A gap by homotopy, when a simple bound is too crude: 6 electrons in 6 orbitals of indole

Indole (C₈H₇N, SMILES c1ccc2[nH]ccc2c1, with its heavy atoms numbered from the left). Bond lengths in Å: C1–C2 1.40; C2–C3 1.38; C3–C4 1.39; C3–H12 1.08. We keep 6 electrons in 6 localized RHF/6-31G orbitals, and freeze the other 56. Filled in the mean field: 1 = σ(C1–C2), 2 = σ(C3–H12), 3 = π(C2–C3–C4). Empty: 4 = π*(C1–C2–C3), 5 = σ*(C3–H12), 6 = σ*(C1–C2).
H = Σ h_pq E_pq + ½ Σ (pq|rs) (E_pq E_rs − δ_qr E_ps), where E_pq = a†_p↑ a_q↑ + a†_p↓ a_q↓. It is defined by these rounded integrals, in millihartree, with h_pq = h_qp and (pq|rs) = (qp|rs) = (rs|pq). Any others are small, and are set to zero.
h11 = −2603, h22 = −2533, h33 = −2135, h44 = −1834, h55 = −1636, h66 = −1433, h12 = 47, h16 = 150, h25 = −216, h26 = 7, h34 = −45, h56 = −35
(11|11) = 736, (11|22) = 219, (11|33) = 314, (11|44) = 433, (11|55) = 225, (11|66) = 671, (22|22) = 690, (22|33) = 372, (22|44) = 320, (22|55) = 648, (22|66) = 226, (33|33) = 399, (33|44) = 370, (33|55) = 371, (33|66) = 315, (44|44) = 429, (44|55) = 322, (44|66) = 440, (55|55) = 657, (55|66) = 230, (66|66) = 664
(12|12) = 1, (13|13) = 10, (14|14) = 19, (15|15) = 2, (16|16) = 151, (23|23) = 20, (24|24) = 15, (25|25) = 160, (26|26) = 3, (34|34) = 82, (35|35) = 13, (36|36) = 7, (45|45) = 11, (46|46) = 28, (56|56) = 2
(11|12) = −3, (11|15) = 27, (11|16) = −1, (11|25) = 36, (11|26) = 16, (11|34) = −82, (11|56) = 1, (22|12) = 4, (22|15) = −15, (22|16) = −32, (22|25) = 5, (22|26) = −26, (22|34) = 90, (22|56) = −8, (33|12) = −6, (33|15) = −2, (33|16) = −47, (33|25) = 77, (33|26) = −3, (33|34) = 35, (33|56) = −7, (44|12) = −6, (44|15) = 6, (44|16) = −53, (44|25) = 65, (44|26) = 3, (44|34) = −28, (44|56) = −6, (55|12) = 3, (55|15) = −15, (55|16) = −32, (55|25) = −5, (55|26) = −23, (55|34) = 89, (55|56) = −8, (66|12) = −4, (66|15) = 23, (66|16) = 1, (66|25) = 36, (66|26) = 15, (66|34) = −82, (66|56) = 1
(12|16) = 6, (12|25) = −6, (12|26) = −1, (12|34) = 2, (13|14) = −11, (13|23) = −1, (13|24) = 1, (13|35) = −1, (13|36) = −7, (13|46) = 15, (14|24) = −2, (14|35) = −1, (14|36) = 10, (14|45) = −1, (14|46) = −14, (15|16) = 2, (15|25) = 3, (15|26) = 1, (15|34) = −6, (16|25) = −7, (16|26) = 1, (16|34) = 28, (16|56) = 10, (23|24) = 16, (23|35) = 14, (23|45) = 13, (23|46) = −1, (24|35) = 12, (24|36) = −1, (24|45) = 11, (24|46) = 2, (25|26) = −1, (25|34) = 30, (25|56) = −10, (26|34) = −9, (26|56) = 1, (34|56) = −2, (35|45) = 12, (36|46) = −12

The aim is a proved window on the lowest singlet level of one symmetry, starting from an operator below H whose levels can be written down. The exact low levels and their states were computed first, by diagonalization. No proof relies on them, but they were used to pose the problem, and help to choose the symmetry, where to start, which bounds to try or keep and when to stop. A ket such as |22ud00⟩ is the normalized, spin-adapted configuration with those occupations n1, n2, …, where u and d are single electrons that raise and lower the running spin by ½ (Condon–Shortley phases, creators in orbital order). Numbers are shown rounded, so 0.00 need not be exactly zero, and bounds are rounded outwards. Any number whose inputs aren't all shown comes from unrounded values, and a list of the lowest or largest may stop within a tie.

Setting up
Every term of H conserves the parity of n3 + n4. E₁ ≤ E₂ ≤ … are the levels of H on the 95 singlet configurations of 6 electrons with n3 + n4 even.
Measure energies from ⟨222000|H|222000⟩ = 2h11 + 2h22 + 2h33 + (11|11) + (22|22) + (33|33) + 4(11|22) + 4(11|33) + 4(22|33) − 2(12|12) − 2(13|13) − 2(23|23) = −2·2603 − 2·2533 − 2·2135 + 736 + 690 + 399 + 4·219 + 4·314 + 4·372 − 2 − 2·10 − 2·20 = −9159. The mean field of |222000⟩, F_pq = h_pq + Σ_r n_r [(pq|rr) − ½(pr|rq)], has F11 = −812, F22 = −682, F33 = −394, F44 = 296, F55 = 677, F66 = 830, F12 = 37 and F56 = −64, with the rest at most 1 in size.
The lowest diagonal energies:
  |222000⟩ at 0
  ⟨22ud00|H|22ud00⟩ = F44 − F33 − (33|44) + 2(34|34) = 296 + 394 − 370 + 2·82 = 484 (π → π*)
  ⟨220200|H|220200⟩ = 2F44 − 2F33 + (33|33) + (44|44) − 4(33|44) + 2(34|34) = 2·296 + 2·394 + 399 + 429 − 4·370 + 2·82 = 892 (π² → π*²)
  ⟨2u20d0|H|2u20d0⟩ = F55 − F22 − (22|55) + 2(25|25) = 677 + 682 − 648 + 2·160 = 1031 (σ(C3–H12) → σ*(C3–H12))

A trial state for E₁
Let ψ be the normalized lowest state in a trial space of selected configurations, with the mean μ (an upper bound), the residual r = (H − μ)ψ and the variance σ² = |r|². Select |222000⟩. Then μ = 0.0 and σ² = 61800. Adding a configuration f, with residual r and Δ = H_ff − μ, should lower μ by the second-order gain √(Δ²/4 + r²) − Δ/2 ≈ r²/Δ. Each addition cancels its share of σ², but brings new residuals.
Candidates to add:
  |220200⟩: r = 82, Δ = 892, gain 7.5, share 11%
  |2udud0⟩: r = −42, Δ = 1200, gain 1.5, share 3%
  |202020⟩ (σ(C3–H12)² → σ*(C3–H12)²): r = 160, Δ = 1793, gain 14, share 41%
  |022002⟩ (σ(C1–C2)² → σ*(C1–C2)²): r = 151, Δ = 2302, gain 9.9, share 37%
Add |220200⟩, |202020⟩ and |022002⟩, the best three of these for μ. Then μ = −31.09 and σ² = 6880. If the first level is E and the second is at least β > μ, then ⟨(H − E)(H − β)⟩ ≥ 0 gives Temple's bound E ≥ μ − σ²/(β − μ), whose last term is the loss.

Dropping every square
For any occupations ν, put ρ_pp = n_p − ν_p and, for p < q, ρ_pq = E_pq + E_qp. With a and b running over these pairs, H = c + Σ u_a ρ_a + W, where W = ½ Σ (a|b) ρ_a ρ_b and u_pq = h_pq + Σ_r [ν_r (pq|rr) − ½(pr|rq)]. Any part of W with a positive definite matrix is a sum of squares and can be dropped, as in Onsager's argument.
Take ν from |222000⟩, so that u_pq = F_pq + ½ Σ_r (ν_r − 1)(pr|rq):
  u11 = −812 + ½(736 + 1 + 10 − 19 − 2 − 151) = −524.5
  u22 = −682 + ½(1 + 690 + 20 − 15 − 160 − 3) = −415.5
  u33 = −394 + ½(10 + 20 + 399 − 82 − 13 − 7) = −230.5
  u44 = 296 + ½(19 + 15 + 82 − 429 − 11 − 28) = 120
  u55 = 677 + ½(2 + 160 + 13 − 11 − 657 − 2) = 429.5
  u66 = 830 + ½(151 + 3 + 7 − 28 − 2 − 664) = 563.5
  u34 = 1 + ½(−11 + 16 + 35 + 28 − 12 + 12) = 35
  u12 = 36, u15 = 13, u16 = 1, u25 = 7, u26 = −12.5, u56 = −60
There W has the mean ½ Σ (pq|pq)⟨ρ_pq²⟩ = 19 + 2 + 151 + 15 + 160 + 3 + 82 + 13 + 7 = 452, so c = −452. The rounded matrix (a|b) is positive definite, by an exact check, once 0.5 is added to each (pq|pq) with p < q. As ρ_pq² ≤ 4, this shows that W ≥ −½·0.5·4·15 = −15. That leaves the one-electron operator 1874 + Σ u_pq E_pq. Rotating the orbitals within each symmetry to diagonalize u turns its diagonal into −535.5, −404.9, −234.0, 123.5, 406.7 and 586.7. The lowest fillings in this sector:
  222000, one singlet: 1874 − 2·535.45 − 2·404.9 − 2·234.0 = −474.7
  221100, one singlet: −474.7 + 233.96 + 123.46 = −117.3
  220200, one singlet: −474.7 + 2·233.96 + 2·123.46 = 240.1
  212010, one singlet: −474.71 + 404.94 + 406.74 = 336.97
  122010, one singlet: −474.7 + 535.5 + 406.7 = 467.5
So E₁ ≥ −475, E₂ ≥ −118, E₃ ≥ 240 and E₄ ≥ 336. With β = −118, which isn't above μ, there's no bound yet.

Putting the squares back gradually
Call that one-electron operator B. As V = H − B ≥ 0, every level of H(s) = B + sV rises with s. So start from a level of B that is high enough, and raise s, so that the level below rises towards it. A lower bound on that level there holds for all larger s, which leaves one level fewer to follow (Goerisch's and Plum's homotopy).
The eigenvalues θ₁ ≤ θ₂ ≤ … of H in a trial space of selected configurations (Ritz values) bound the levels from above. Their unit vectors φ_k, with the largest coefficient positive, have residuals r_k = (H − θ_k)φ_k outside that space. Lehmann's bound is Temple's for m states at once. If level m + 1 is at least β > θ_m, then levels 1 to m are at least the eigenvalues, in order, of the matrix L_kl = θ_k δ_kl − r_k·r_l/√((β − θ_k)(β − θ_l)). For every s, select the 64 configurations with at most three electrons moved from |222000⟩. Each bound is L's top eigenvalue. At each stage, scan all the remaining s up to 1, in steps of 0.02, and take the one with the highest bound plus 15s, which favours long steps. The rows show that s, up to two others near it and the one nearest the estimate. The homotopy was run from each of B's levels 3 to 8, in each of three trial spaces. The run below was picked, among those of at most four stages that raise s at least twice, for a wide gap at a low cost. A run with more stages reached β = 430 (computed).
At s = 0, θ₃ = 240 belongs to 0.99|220200⟩ + 0.14|22ud00⟩ + …, in which ⟨V⟩ = 622. So it should reach β = 336 near s = 96/622 = 0.15. From the scan:
  s = 0.06: θ₃ = 277.6, L33 = 277.6 − 170/58.4 = 274.7, level 3 ≥ 274
  s = 0.1: θ₃ = 302.8, L33 = 302.8 − 475/33.2 = 288.5, level 3 ≥ 288
  s = 0.14: θ₃ = 328.2, L33 = 328.17 − 934/7.83 = 208.9, level 3 ≥ 208
  s = 0.16: θ₃ = 340.9, too far
Take s = 0.1, so E₃ ≥ 288.
At s = 0.1, θ₂ = −56 belongs to 0.99|22ud00⟩ + 0.12|222000⟩ + …, in which ⟨V⟩ = 608. So it should reach β = 288 near s = 0.1 + 344/608 = 0.67. From the scan:
  s = 0.64: θ₂ = 251.3, L22 = 251.3 − 343/36.7 = 241.95, level 2 ≥ 241
  s = 0.66: θ₂ = 261.9, L22 = 261.9 − 405.7/26.1 = 246.4, level 2 ≥ 246
  s = 0.7: θ₂ = 283.0, L22 = 283.0 − 555/5.00 = 172.0, level 2 ≥ 172
Take s = 0.66, so E₂ ≥ 246.

Closing the window on E₁
With β = 246, E₁ ≥ −31.09 − 6880/277 = −56.0. From here, aim for a window of at most 2 on E₁.

Improving the trial state for E₁
The largest |r| are 41 on |2udud0⟩, 38 on |u2du0d⟩ and 23 on |u2ud0d⟩. Totals above each cut:
  above 20: six configurations, gain 3.3, share 75%
  above 10: 12 configurations, gain 3.8, share 91%
  above 5: 19 configurations, gain 4.2, share 98%
  above 3: 24 configurations, gain 4.2, share 99%
This step's goal is to bring the window on E₁ below 1.8. Of the cuts on |r| that were tried (30, 20, 10 and 5), take the highest that meets the goal. Add all above 5, and then any whose new residuals are above it, which takes the trial space from four to 25 configurations. Then μ = −35.10 and σ² = 194. So E₁ ≥ −35.097 − 194/281 = −35.79.

Result
So E₁ lies in [−35.79, −35.09], a window of 0.7. Diagonalization gives E₁ = −35.177 and E₂ = 435 (computed).

A second case: 6 electrons in a triplet, with the same Hamiltonian

The aim is a proved window on the lowest triplet level of one symmetry, starting from an operator below H whose levels can be written down. Again the exact levels and states were used to pose the problem, and help to choose the symmetry, where to start, which bounds to try or keep and when to stop.

Setting up
Every term of H conserves the parity of n3 + n4. E₁ ≤ E₂ ≤ … are the levels of H on the 93 triplet configurations of 6 electrons with n3 + n4 even.
Measure energies from ⟨22uu00|H|22uu00⟩ = −8839. The mean field of |22uu00⟩ has F11 = −697.5, F22 = −731.5, F33 = −264.5, F44 = 181.5, F55 = 629, F66 = 944.5, F12 = 37.5, F15 = 8, F25 = −9.5, F34 = −30.5 and F56 = −63, with the rest at most 6 in size.
The lowest diagonal energies:
  |22uu00⟩ at 0, |2u20u0⟩ at 391, |u2200u⟩ at 651, |2uduu0⟩ at 858, |2uudu0⟩ at 865, |2uuud0⟩ at 928

A trial state for E₁
Select |22uu00⟩. Then μ = 0.0 and σ² = 50800.
Candidates to add:
  |2uduu0⟩: r = −25.46, Δ = 858, gain 0.75, share 1%
  |20uu20⟩ (σ(C3–H12)² → σ*(C3–H12)²): r = 160, Δ = 1796, gain 14, share 50%
  |02uu02⟩ (σ(C1–C2)² → σ*(C1–C2)²): r = 151, Δ = 2302, gain 9.9, share 45%
Add |20uu20⟩ and |02uu02⟩, the best two of these for μ. Then μ = −23.87 and σ² = 3280.

Dropping every square
Take ν from |22uu00⟩, so that u_pq = F_pq + ½ Σ_r (ν_r − 1)(pr|rq):
  u11 = −697.5 + ½(736 + 1 − 2 − 151) = −405.5
  u22 = −731.5 + ½(1 + 690 − 160 − 3) = −467.5
  u33 = −264.5 + ½(10 + 20 − 13 − 7) = −259.5
  u44 = 181.5 + ½(19 + 15 − 11 − 28) = 179
  u55 = 629 + ½(2 + 160 − 657 − 2) = 380.5
  u66 = 944.5 + ½(151 + 3 − 2 − 664) = 688.5
  u12 = 36, u15 = 21, u16 = −5, u25 = −5, u26 = −6.5, u34 = −28, u56 = −59
There W has the mean ½ Σ (pq|pq)⟨ρ_pq²⟩ = ½·10 + ½·19 + 2 + 151 + ½·20 + ½·15 + 160 + 3 + ½·13 + ½·7 + ½·11 + ½·28 = 377.5, so c = −377.5. The rounded matrix (a|b) is positive definite, by an exact check, once 0.5 is added to each (pq|pq) with p < q. As ρ_pq² ≤ 4, this shows that W ≥ −½·0.5·4·15 = −15. That leaves the one-electron operator 1434 + Σ u_pq E_pq. Rotating the orbitals within each symmetry to diagonalize u turns its diagonal into −389.4, −484.2, −261.3, 180.8, 370.1 and 699.5. The lowest fillings in this sector:
  221100, one triplet: 1434 − 2·389.4 − 2·484.23 − 261.3 + 180.8 = −393.8
  122010, one triplet: −393.76 + 389.4 − 261.28 − 180.8 + 370.1 = −76.3
  212010, one triplet: −393.76 + 484.23 − 261.3 − 180.8 + 370.1 = 18.5
  122001, one triplet: −393.76 + 389.4 − 261.28 − 180.8 + 699.5 = 253.1
  212001, one triplet: −393.76 + 484.23 − 261.3 − 180.8 + 699.5 = 347.9
So E₁ ≥ −394, E₂ ≥ −77, E₃ ≥ 18 and E₄ ≥ 253. With β = −77, which isn't above μ, there's no bound yet.

Putting the squares back gradually
For every s, select the 48 configurations with at most two electrons moved from |22uu00⟩. The homotopy was run from each of B's levels 3 to 8, in each of two trial spaces. The run below was picked, among those of at most four stages that raise s at least twice, for a wide gap at a low cost. A run with more stages reached β = 116 (computed).
At s = 0, θ₃ = 19 belongs to 0.89|2u20u0⟩ − 0.41|u220u0⟩ + …, in which ⟨V⟩ = 502. So it should reach β = 253 near s = 234/502 = 0.47. From the scan:
  s = 0.16: θ₃ = 120.5, L33 = 120.53 − 500/132.5 = 116.8, level 3 ≥ 116
  s = 0.24: θ₃ = 184.9, L33 = 184.88 − 826/68.1 = 172.75, level 3 ≥ 172
  s = 0.28: θ₃ = 217.6, L33 = 217.6 − 1065/35.4 = 187.5, level 3 ≥ 187
  s = 0.46: θ₃ = 354.7, too far
Take s = 0.28, so E₃ ≥ 187.
At s = 0.28, θ₂ = 98 belongs to 0.93|2u20u0⟩ + 0.31|u220u0⟩ + …, in which ⟨V⟩ = 431. So it should reach β = 187 near s = 0.28 + 89/431 = 0.49. From the scan:
  s = 0.3: θ₂ = 106.7, L22 = 106.7 − 2303/80.3 = 78.0, level 2 ≥ 78
  s = 0.32: θ₂ = 115.1, L22 = 115.1 − 2570/71.9 = 79.4, level 2 ≥ 79
  s = 0.34: θ₂ = 123.3, L22 = 123.34 − 2852/63.66 = 78.5, level 2 ≥ 78
  s = 0.48: θ₂ = 178.9, L22 = 178.868 − 5375/8.132 = −482.1, the other entries lift the top eigenvalue to −211.03, level 2 ≥ −212
Take s = 0.32, so E₂ ≥ 79.

Closing the window on E₁
With β = 79, E₁ ≥ −23.87 − 3280/103 = −55.8. From here, aim for a window of at most 1 on E₁.

Improving the trial state for E₁
The largest |r| are 26 on |2uduu0⟩, 24 on |00uu22⟩ and 17 on |u2uu0d⟩. Totals above each cut:
  above 10: 10 configurations, gain 2.6, share 80%
  above 5: 17 configurations, gain 2.8, share 93%
  above 3: 28 configurations, gain 2.9, share 99%
  above 1: 37 configurations, gain 2.9, share 99.7%
This step's goal is to bring the window on E₁ below 0.92. Of the cuts on |r| that were tried (20, 10, 5 and 3), take the highest that meets the goal. Add all above 3, and then any whose new residuals are above it, which takes the trial space from three to 36 configurations. Then μ = −26.95 and σ² = 83.3. So E₁ ≥ −26.95 − 83.3/106 = −27.74.

Result
So E₁ lies in [−27.74, −26.95], a window of 0.79. Diagonalization gives E₁ = −26.989 and E₂ = 360 (computed).